A renormalized lower bound for a spin-½ chain with XX, XZ, ZX and YY terms

Each site n ∈ ℤ has a spin ½, with Pauli matrices Xₙ, Yₙ, Zₙ, and

H = Σₙ [−XₙXₙ₊₁ − 0.5 (XₙZₙ₊₁ + ZₙXₙ₊₁) + 0.5 YₙYₙ₊₁].

Bound the ground-state energy per site, e, by consistent marginals that a matrix-product tensor compresses.

Bounds are rounded outwards (lower ones down, upper ones up). Gaps come from the printed numbers.

Take the matrix-product state with A(↑) = [[−8, 3], [3, 1]] and A(↓) = [[12, 2], [2, −2]]. On the entries 11, 12, 22 of a symmetric M, its transfer map M → ΣAMAᵀ is [[208, 0, 13], [0, −19, −1], [13, −2, 5]], with leading eigenvalue 208.83. Contracting with the fixed point [[0.940, −0.0003], [−0.0003, 0.060]] (shown rounded) on both sides gives ⟨XₙXₙ₊₁⟩ = 0.85623, ⟨XₙZₙ₊₁⟩ = 0.30632, ⟨ZₙXₙ₊₁⟩ = 0.30632 and ⟨YₙYₙ₊₁⟩ = −0.12595, so e ≤ −1.2255. Bond dimension χ = 16 gives e ≤ −1.225620. The best product state found has −1.207107, which puts the correlation energy at about 0.018513. Gaps to −1.225620, in brackets below, are fractions of that.

Minimizing the energy over density matrices of a window whose left and right marginals agree gives e ≥ −1.50001 on 2 sites (15×), −1.245 on 3 (105%), −1.245 on 4 (105%), −1.2281 on 5 (13%), −1.2281 on 6 (13%) and −1.22601 on 7 (2.1%), the last in 2 s.

Beyond six sites, keep only ω = (1⊗W⊗1)ρ(1⊗W⊗1)ᵀ, of side 4χ², where W sends the inner spins to the product of their matrices: ↑↑ → [[73, −21], [−21, 10]], ↑↓ → [[−90, −22], [38, 4]], ↓↑ → [[−90, 38], [−22, 4]], ↓↓ → [[148, 20], [20, 8]], and so on. If R and L multiply in one more spin's matrix on the right and on the left, the next length's ω′ ⪰ 0 has tr_right ω′ = (1⊗R)ω(1⊗R)ᵀ and tr_left ω′ = (L⊗1)ω(L⊗1)ᵀ. The true state meets all these conditions whatever the tensor, so each entry below is a lower bound on e. A column ends when it stalls, closes the gap or grows costly.

sites | side of ρ | the tensor above | a χ = 3 tensor with energy −1.225619 | a χ = 4 tensor with energy −1.225620
8 | 256 | −1.22601 (2.1%), 0.3 s | −1.22601 (2.1%), 0.8 s | −1.22601 (2.1%), 3 s
12 | 4096 | −1.22587 (1.4%), 0.5 s | −1.225639 (0.10%), 2 s | −1.225635 (0.081%), 13 s
16 | 65536 | −1.22587 (1.4%), 0.8 s | −1.225630 (0.054%), 3 s | −1.225624 (0.022%), 23 s
24 | 2²⁴ | not run | −1.225630 (0.054%), 4 s | −1.225624 (0.022%), 44 s

Compression leaves a gap of 0.000004 at best in this table, 98 times smaller than the 0.000390 of seven full sites. A random χ = 2 tensor gives −1.22587 (1.4%) on 12 sites. Altogether −1.225624 ≤ e ≤ −1.225620. The lower bound comes from the table's entry for 16 sites and χ = 4, and the upper from the state with χ = 16, by separate certificates that are not printed.

uncertified mean | optimum on 16 sites, χ = 4 | a trial state of large χ
XₙXₙ₊₁ | 0.8574 | 0.8574
XₙZₙ₊₁ | 0.3040 | 0.3040
ZₙXₙ₊₁ | 0.3040 | 0.3040
YₙYₙ₊₁ | −0.1285 | −0.1284